A one-dimensional mixture of three Bose gases and one Fermi gas with contact repulsion

Spinless particles fill an infinite line, with ħ = 1, total density 1 and pair potentials λc δ(x − x′). We bound the ground-state energy per particle, E, at λ = 0.05, 0.1, 0.5 and 10.

Species | Density | Mass | c with A | c with B | c with C | c with D
A (boson) | 0.1 | 1 | 8 | 2 | 0 | 0
B (boson) | 0.2 | 1 | 2 | 5 | 4 | 1
C (boson) | 0.4 | 1 | 0 | 4 | 6 | 2
D (fermion) | 0.3 | 1 | 0 | 1 | 2 | –

Bounds on E and e(γ) are rounded outwards (lower ones down, upper ones up). Gaps come from the printed numbers.

A Lieb–Liniger gas of density n, inverse mass μ and coupling g has the energy density μn³e(γ)/2, with γ = g/(μn). Here e rises from γ at weak coupling to π²/3, and is enclosed from its integral equation, at the unrounded γ. The lowest state of any symmetry is bosonic, so this is a lower bound for any set of species that share μ and g. Split H into such pieces, where the μ's of those that hold a species add to at most its 1/mass, and the g's of those that hold a pair to at most its λc. The pieces' energies add to a lower bound. Like fermions never meet, so their coupling counts as ∞.

λ | Piece | n | μ | g | γ | e(γ) ≥ | Energy
0.05 | BCD | 0.9 | 0.062 | 0.05 | 0.896 | 0.5871 | 0.01327
0.05 | AB | 0.3 | 0.23 | 0.05 | 0.725 | 0.4963 | 0.00154
0.05 | BC | 0.6 | 0.708 | 0.15 | 0.353 | 0.2720 | 0.02080
0.05 | CD | 0.7 | 0.043 | 0.05 | 1.66 | 0.9262 | 0.00683
0.05 | A | 0.1 | 0.77 | 0.35 | 4.55 | 1.689 | 0.00065
0.05 | C | 0.4 | 0.187 | 0.05 | 0.668 | 0.4650 | 0.00278
0.05 | D | 0.3 | 0.895 | ∞ | ∞ | 3.289 | 0.03974
So E ≥ 0.0856. Unused coupling: AB 0.05.
0.1 | BCD | 0.9 | 0.11 | 0.1 | 1.01 | 0.6440 | 0.02582
0.1 | AB | 0.3 | 0.23 | 0.1 | 1.45 | 0.8414 | 0.00261
0.1 | BC | 0.6 | 0.659 | 0.3 | 0.759 | 0.5149 | 0.03665
0.1 | CD | 0.7 | 0.081 | 0.1 | 1.76 | 0.9651 | 0.01341
0.1 | A | 0.1 | 0.77 | 0.7 | 9.09 | 2.242 | 0.00086
0.1 | C | 0.4 | 0.15 | 0.1 | 1.67 | 0.9283 | 0.00446
0.1 | D | 0.3 | 0.809 | ∞ | ∞ | 3.289 | 0.03592
So E ≥ 0.1197. Unused coupling: AB 0.1.
0.5 | BCD | 0.9 | 0.26 | 0.5 | 2.14 | 1.096 | 0.1039
0.5 | AB | 0.3 | 0.23 | 0.5 | 7.25 | 2.069 | 0.0064
0.5 | BC | 0.6 | 0.51 | 1.5 | 4.90 | 1.752 | 0.0965
0.5 | CD | 0.7 | 0.19 | 0.5 | 3.76 | 1.533 | 0.0500
0.5 | A | 0.1 | 0.77 | 3.5 | 45.5 | 3.018 | 0.0012
0.5 | C | 0.4 | 0.04 | 0.5 | 31.3 | 2.907 | 0.0037
0.5 | D | 0.3 | 0.55 | ∞ | ∞ | 3.289 | 0.0244
So E ≥ 0.286. Unused coupling: AB 0.5.
10 | BCD | 0.9 | 1 | 10 | 11.1 | 2.383 | 0.8686
10 | A | 0.1 | 1 | 80 | 800 | 3.273 | 0.0016
So E ≥ 0.870. Unused coupling: AB 20, BB 40, BC 30, CC 50, CD 10.

From above, a group of species shares one Lieb–Liniger wavefunction, with μ averaged over its particles and g over its pairs. Groups that overlap are independent, and add the mean field λc n n′ for each two of their species. Separate domains divide the line; n is then the density inside one, and its energy is weighted by its share.

λ | Group | Domain (share) | n | μ | g | γ | e(γ) ≤ | Energy
0.05 | A | 1 (1) | 0.1 | 1 | 0.4 | 4.00 | 1.585 | 0.00079
0.05 | BC | 1 (1) | 0.6 | 1 | 0.25 | 0.417 | 0.3137 | 0.03388
0.05 | D | 1 (1) | 0.3 | 1 | ∞ | ∞ | 3.290 | 0.04442
Mean field adds 0.01700, so E ≤ 0.0961.
0.1 | A | 1 (1) | 0.1 | 1 | 0.8 | 8.00 | 2.1465 | 0.00107
0.1 | BC | 1 (1) | 0.6 | 1 | 0.5 | 0.833 | 0.55475 | 0.05991
0.1 | D | 1 (1) | 0.3 | 1 | ∞ | ∞ | 3.2899 | 0.04441
Mean field adds 0.03400, so E ≤ 0.1394.
0.5 | A | 1 (1) | 0.1 | 1 | 4 | 40.0 | 2.985 | 0.0015
0.5 | BC | 1 (1) | 0.6 | 1 | 2.5 | 4.17 | 1.619 | 0.1749
0.5 | D | 1 (1) | 0.3 | 1 | ∞ | ∞ | 3.290 | 0.0444
Mean field adds 0.1700, so E ≤ 0.391.
10 | A | 1 (0.34) | 5/17 | 1 | 80 | 272 | 3.243 | 0.0140
10 | D | 1 (0.34) | 15/17 | 1 | ∞ | ∞ | 3.290 | 0.3842
10 | BC | 2 (0.66) | 10/11 | 1 | 50 | 55.0 | 3.064 | 0.7597
So E ≤ 1.158.

Method | λ = 0.05 | λ = 0.1 | λ = 0.5 | λ = 10
E ≥, pieces of one species (0.03 s per λ) | 0.0645 | 0.0779 | 0.122 | 0.161
E ≥, pieces of up to two species (0.08 s) | 0.0840 | 0.1162 | 0.265 | 0.540
E ≥, pieces of up to three species (0.1 s) | 0.0856 | 0.1197 | 0.286 | 0.870
E ≥, pieces of up to four species (0.09 s) | 0.0856 | 0.1197 | 0.286 | 0.870
E ≤, all independent | 0.0976 | 0.1440 | 0.453 | 6.762
E ≤, one group | 1.6450 | 1.6450 | 1.645 | 1.645
E ≤, all apart | 0.2761 | 0.3932 | 0.861 | 1.571
E ≤, best grouping | 0.0961 | 0.1394 | 0.391 | 1.158
best gap/upper bound | 11% | 14% | 27% | 25%